Exactly solvable pieces for the SU(4) Heisenberg model on the triangular kagome lattice, J = (1, 1/3)

SU(4) spins, each with four colours, sit on the infinite triangular kagome lattice (a kagome lattice with a small triangle set into each triangle). Its 2D cell has nine sites (A1 to A3, B1 to B6), and B5(0,−1) is B5 shifted by (0,−1) cells. Each cell's 18 bonds form two symmetry classes:
class 1, J₁ = 1: A1–B1, A1–B3, A1–B5(0,−1), A1–B6(0,−1), A2–B1, A2–B2, A2–B4, A2–B5, A3–B2, A3–B3, A3–B4(−1,0), A3–B6(−1,0) (making a connected net)
class 2, J₂ = 1/3: B1–B2, B1–B3, B2–B3, B4–B5, B4–B6, B5–B6 (making triangles)
H = Σ J Pᵢⱼ counts each bond once, and Pᵢⱼ swaps two sites' colours. Bound the ground-state energy per site, e.

Decimal bounds are rounded outwards (lower ones down, upper ones up). Gaps and percentages come from the printed numbers.

Let pₖ be the mean of ⟨P⟩ over class k. The classes have 4/3 and 2/3 bonds per site, so e = (4/3)p₁ + (2/9)p₂. An operator inequality on a small piece, averaged over its symmetry copies, constrains p₁ and p₂ in any state. Minimizing e under such constraints gives a lower bound. A piece's sites are numbered as listed. The sum C of all swaps within a set equals Σ (column − row) over the boxes of its Young diagram, which has at most four rows, and subsets' diagrams combine by the Littlewood–Richardson rule. Diagrams are given by row lengths, in the order of the C terms.

Single bonds allow −1 ≤ p₁, p₂ ≤ 1, so e ≥ −14/9, with the optimum p = (−1, −1).

Stars.
(a) On the four-arm star {A1, B1, B3, B5(0,−1), B6(0,−1)}, P₁₂+P₁₃+P₁₄+P₁₅ = C(1…5) − C(2…5) has minimum −3, at [2,1³] [2,1,1] (C = −5, −2), and next −2, for example at [2,2,1] [2,2] (C = −2, 0). Its four bonds of class 1 give 4p₁ ≥ −3, which the last optimum's −4 violates.
(b) The four-arm star {B1, A1, A2, B2, B3} has the levels of (a). Its bonds 1–2, 1–3 (class 1) and 1–4, 1–5 (class 2) give 2p₁ + 2p₂ ≥ −3, which the last optimum's −4 violates.
By (a) and (b), e = (5/18)(4p₁) + (1/9)(2p₁ + 2p₂) ≥ −5/6 − 1/3 = −7/6, now at p = (−3/4, −3/4).

Simplices gain nothing, as p = (−3/4, −3/4) still satisfies both inequalities kept for these pieces: 2p₁ + p₂ ≥ −3, from equal weights on the triangle {A2, B1, B2}; and 3p₂ ≥ −3, from equal weights on the triangle {B1, B2, B3}.

Complete multipartite pieces gain nothing, as p = (−3/4, −3/4) still satisfies the one inequality kept for these pieces: 2p₁ + 2p₂ ≥ −4, from equal weights on the square {A1, B2, B1, B3} (opposite corners first).

Pieces with weighted inner bonds gain nothing, as p = (−3/4, −3/4) still satisfies all 19 inequalities kept for these pieces, which aren't listed here.

Trial states give upper bounds.
A group of n sites, antisymmetrized in n colours, has P = −1 inside. Between groups of n and m sites with s colours in common, ⟨P⟩ = s/(nm).
Colour {A1, B1, B6(0,−1)} with 1,2,3, {A2, B4, B5} with 1,2,4 and {A3, B2, B3} with 2,3,4, and repeat in every cell. Then p₁ = (6 × (−1) + 6 × 2/9)/12 = −7/18 and p₂ = (2 × (−1) + 4 × 2/9)/6 = −5/27, so e ≤ −136/243 < −0.5596.
Colour {A1, A3, B1, B3} with 1,2,3,4, {A2, B2, B4, B5} with 1,2,3,4, {B6, A1(0,1)} with 1,2, {A2(0,1), B1(0,1), B4(0,1), B5(0,1)} with 1,2,3,4 and {A3(0,1), B2(0,1), B3(0,1), B6(−1,1)} with 1,2,3,4, and repeat by (1,0) and (1,−2). Then p₁ = (13 × (−1) + 11 × 1/4)/24 = −41/96 and p₂ = (4 × (−1) + 8 × 1/4)/12 = −1/6, so e ≤ −131/216 < −0.6064.
Random colours have e = 7/18, and the second state gains 215/216 on that.

Each row keeps the pieces above it, except in the last column. Gaps run from the exact fractions above to the −131/216 of the second state, relative to that gain.
pieces added | inequalities kept for these pieces (the strongest for each left side) | e ≥ | gap | e ≥ from these and single bonds
single bonds | 4 | −1.5556 | 95% | −1.5556
stars | 5 | −1.1667 | 56% | −1.1667
simplices | 2 | −1.1667 | 56% | −1.5556
complete multipartite pieces | 1 | −1.1667 | 56% | −1.5556
pieces with weighted inner bonds | 19 | −1.1667 | 56% | −1.5556
Of the inequalities kept in all rows together, 22 aren't printed above, as no bound in the table needs them.

So −1.1667 ≤ e ≤ −0.6064. The second state leaves slack 31/24 in (a) and 29/16 in (b). Multiplied by 5/18 and 1/9, that is 64% and 36% of the gap of 121/216. With e ≤ −131/216, single bonds and the lettered inequalities force −0.750 ≤ p₁ ≤ −0.288. Separable pairs have p₁ ≥ 0, so there are entangled bonds in class 1.

With unweighted pieces alone, the bound depends on the number of colours as follows:
colours | inequalities that decide | e ≥
2 | 4p₁ ≥ −1 (four-arm star); 2p₁ + p₂ ≥ 0 (triangle) | −2/9
3 | 4p₁ ≥ −2 (four-arm star); 2p₁ + 2p₂ ≥ −2 (four-arm star) | −7/9
4 | 4p₁ ≥ −3 (four-arm star); 2p₁ + 2p₂ ≥ −3 (four-arm star) | −7/6
5, 6 or 8 | p₁ ≥ −1 (bond); p₂ ≥ −1 (bond) | −14/9